Barta's rule for the spin-1/2 XXZ model on a graph of six sites and seven bonds

The bonds ⟨ij⟩ are 1–2, 2–3, 2–4, 2–5, 2–6, 4–6, 5–6. H = Σ J [SᵢˣSⱼˣ + SᵢʸSⱼʸ + Δ SᵢᶻSⱼᶻ], in the sector whose total Sᶻ is N below its maximum. Does Barta's rule, that E₀ ≥ min Hψ/ψ for positive ψ, apply to the lowest level E₀ of the sector named? Enclose that level.
  (a) N = 3; J = 4; Δ = −2; even under the site swap (1 3)(4 5), even under the site swap (1 3) and odd under ↑ ↔ ↓
  (b) N = 3; J = 16 on 2–6 and 4 elsewhere; Δ = 4; even under the site swap (1 3)(4 5), even under the site swap (1 3) and even under ↑ ↔ ↓
  (c) N = 3; J = 4 on 2–4, 2–5, 2–6 and 8 elsewhere; Δ = 1; even under the site swap (1 3)(4 5), even under the site swap (1 3) and even under ↑ ↔ ↓
  (d) N = 3; J = 4 on 2–6 and 8 elsewhere; Δ = 1; even under the site swap (1 3)(4 5), even under the site swap (1 3) and even under ↑ ↔ ↓

Bounds are rounded outwards (lower ones down, upper ones up). Percentages come from the rounded numbers as printed.

(a) The amplitudes (with their weights) are ψ₁ on ↓↓↓↑↑↑ (2), ψ₂ on ↓↓↑↓↑↑ (8), ψ₃ on ↓↓↑↑↑↓ (4), ψ₄ on ↓↑↓↓↑↑ (4), ψ₅ on ↓↑↓↑↑↓ (2). The weight w counts the configurations that share an amplitude, up to a sign. H is symmetric for the squared norm Σ wψ², and ⟨H⟩ = Σ wψ(Hψ)/Σ wψ². Now
  (Hψ)₁ = −2ψ₁ + 4ψ₄ + 2ψ₅
  (Hψ)₂ = 2ψ₄
  (Hψ)₃ = 6ψ₃ + 2ψ₅
  (Hψ)₄ = 2ψ₁ + 4ψ₂ + 2ψ₄ + 2ψ₅
  (Hψ)₅ = 2ψ₁ + 4ψ₃ + 4ψ₄ + 6ψ₅
The rule needs every off-diagonal element of H to be negative or zero. Around ψ₄ → ψ₁ → ψ₅ → ψ₄ the elements are 2, 2, 4. An odd number are positive, and changing the signs of amplitudes keeps the elements' product. So they cannot all be made negative, and the rule does not apply.

For an upper bound, ψ = (4, 1, 0, −2, 0) has Hψ = (−16, −4, 0, 8, 0) and ⟨H⟩ = (−128 − 32 − 64)/(32 + 8 + 16) = −4. Yet (1, 1, 1, 3, 3) goes to (16, 6, 12, 18, 36), from which the rule would give the false E₀ ≥ 6.

Making every off-diagonal element negative can only lower E₀, as replacing ψ by |ψ| shows, and then the rule holds. That matrix maps (9, 2, 1, 5, 4) to (−46, −10, −2, −24, −18), so E₀ ≥ −46/9 ≥ −5.1112. Completing squares keeps the signs:
  ⟨ψ|H + 4|ψ⟩ = 8(2ψ₂ + ψ₄)² + (8/5)(5ψ₃ + ψ₅)² + 4(ψ₁ + 2ψ₄ + ψ₅)² + (72/5)ψ₅² ≥ 0,
so E₀ ≥ −4. The bounds meet, so E₀ = −4.

(b) Now
  (Hψ)₁ = −8ψ₁ + 4ψ₄ + 8ψ₅
  (Hψ)₂ = −8ψ₂ + 4ψ₃ + 2ψ₄
  (Hψ)₃ = 8ψ₂ + 2ψ₅
  (Hψ)₄ = 2ψ₁ + 4ψ₂ + 8ψ₄ + 2ψ₅
  (Hψ)₅ = 8ψ₁ + 4ψ₃ + 4ψ₄ − 24ψ₅
Around ψ₄ → ψ₁ → ψ₅ → ψ₄ the elements are 2, 8, 4, so again the rule does not apply.

For an upper bound, ψ = (−5, 0, −1, 0, 12) has Hψ = (136, −4, 24, 14, −332) and ⟨H⟩ = (−1360 − 96 − 7968)/(50 + 4 + 288) = −248/9 ≤ −27.5555. Yet (1, 1, 2, 3, 1) goes to (12, 6, 10, 32, 4), from which the rule would give the false E₀ ≥ 4.

With its off-diagonal elements made negative, H maps (4, 1, 1, 1, 9) to (−108, −14, −26, −22, −256), so E₀ ≥ −256/9 ≥ −28.4445. Better,
  ⟨ψ|H + 28|ψ⟩ = (8/5)(5ψ₁ + ψ₄ + 2ψ₅)² + (8/5)(5ψ₃ + 3ψ₄ + ψ₅)² + (8/9)(4ψ₂ + 9ψ₃ − 3ψ₄)² + (40/27)(2ψ₂ + 9ψ₄)² + (3776/27)ψ₂² ≥ 0,
so E₀ ≥ −28.

Hence −28 ≤ E₀ ≤ −27.5555, a gap of 13% of the trial energy's depth below the best unsymmetrized configuration (at −24). Numerically (uncertified) E₀ ≈ −27.6534, so the lower bound has 78% of the slack.

(c) Now
  (Hψ)₁ = 5ψ₁ + 4ψ₄ + 2ψ₅
  (Hψ)₂ = ψ₂ + 6ψ₃ + 4ψ₄
  (Hψ)₃ = 12ψ₂ − 5ψ₃ + 4ψ₅
  (Hψ)₄ = 2ψ₁ + 8ψ₂ − 3ψ₄ + 4ψ₅
  (Hψ)₅ = 2ψ₁ + 8ψ₃ + 8ψ₄ − 7ψ₅
Around ψ₄ → ψ₁ → ψ₅ → ψ₄ the elements are 2, 2, 8, so again the rule does not apply.

For an upper bound, ψ = (0, 2, −4, −3, 6) has Hψ = (0, −34, 68, 49, −98) and ⟨H⟩ = (−544 − 1088 − 588 − 1176)/(32 + 64 + 36 + 72) = −283/17 ≤ −16.6470. Yet (1, 1, 1, 1, 1) goes to (11, 11, 11, 11, 11), from which the rule would give the false E₀ ≥ 11.

With its off-diagonal elements made negative, H maps (3, 4, 8, 6, 12) to (−33, −68, −136, −104, −202), so E₀ ≥ −52/3 ≥ −17.3334. Better,
  ⟨ψ|H + 17|ψ⟩ = (16/3)(3ψ₂ + 3ψ₃ + ψ₅)² + (8/3)(6ψ₂ + 2ψ₄ − ψ₅)² + (4/27)(3ψ₁ + 16ψ₄ + 9ψ₅)² + (8/675)(3ψ₁ + 25ψ₄)² + (1064/25)ψ₁² ≥ 0,
so E₀ ≥ −17.

Hence −17 ≤ E₀ ≤ −16.6470, a gap of 3.7% of the trial energy's depth below the best unsymmetrized configuration (at −7). Numerically E₀ ≈ −16.6569, so the lower bound has 97% of the slack.

(d) Now
  (Hψ)₁ = 3ψ₁ + 8ψ₄ + 2ψ₅
  (Hψ)₂ = ψ₂ + 8ψ₃ + 4ψ₄
  (Hψ)₃ = 16ψ₂ − 7ψ₃ + 4ψ₅
  (Hψ)₄ = 4ψ₁ + 8ψ₂ − 3ψ₄ + 4ψ₅
  (Hψ)₅ = 2ψ₁ + 8ψ₃ + 8ψ₄ − 5ψ₅
Around ψ₄ → ψ₁ → ψ₅ → ψ₄ the elements are 4, 2, 8, so again the rule does not apply.

For an upper bound, ψ = (−1, −4, 8, 4, −7) has Hψ = (15, 76, −148, −76, 129) and ⟨H⟩ = (−30 − 2432 − 4736 − 1216 − 1806)/(2 + 128 + 256 + 64 + 98) = −2555/137 ≤ −18.6496. Yet (1, 1, 1, 1, 1) goes to (13, 13, 13, 13, 13), from which the rule would give the false E₀ ≥ 13.

With its off-diagonal elements made negative, H maps (3, 6, 11, 6, 10) to (−59, −106, −213, −118, −192), so E₀ ≥ −59/3 ≥ −19.6667. Better,
  ⟨ψ|H + 19|ψ⟩ = (16/3)(4ψ₂ + 3ψ₃ + ψ₅)² + (32/21)(7ψ₂ + 3ψ₄ − 2ψ₅)² + (4/11)(11ψ₁ + 4ψ₄ + ψ₅)² + (96/1001)(19ψ₄ + 13ψ₅)² + (128/13)ψ₄² ≥ 0,
so E₀ ≥ −19.

Hence −19 ≤ E₀ ≤ −18.6496, a gap of 3.0% of the trial energy's depth below the best unsymmetrized configuration (at −7). Numerically E₀ ≈ −18.6543, so the lower bound has 99% of the slack.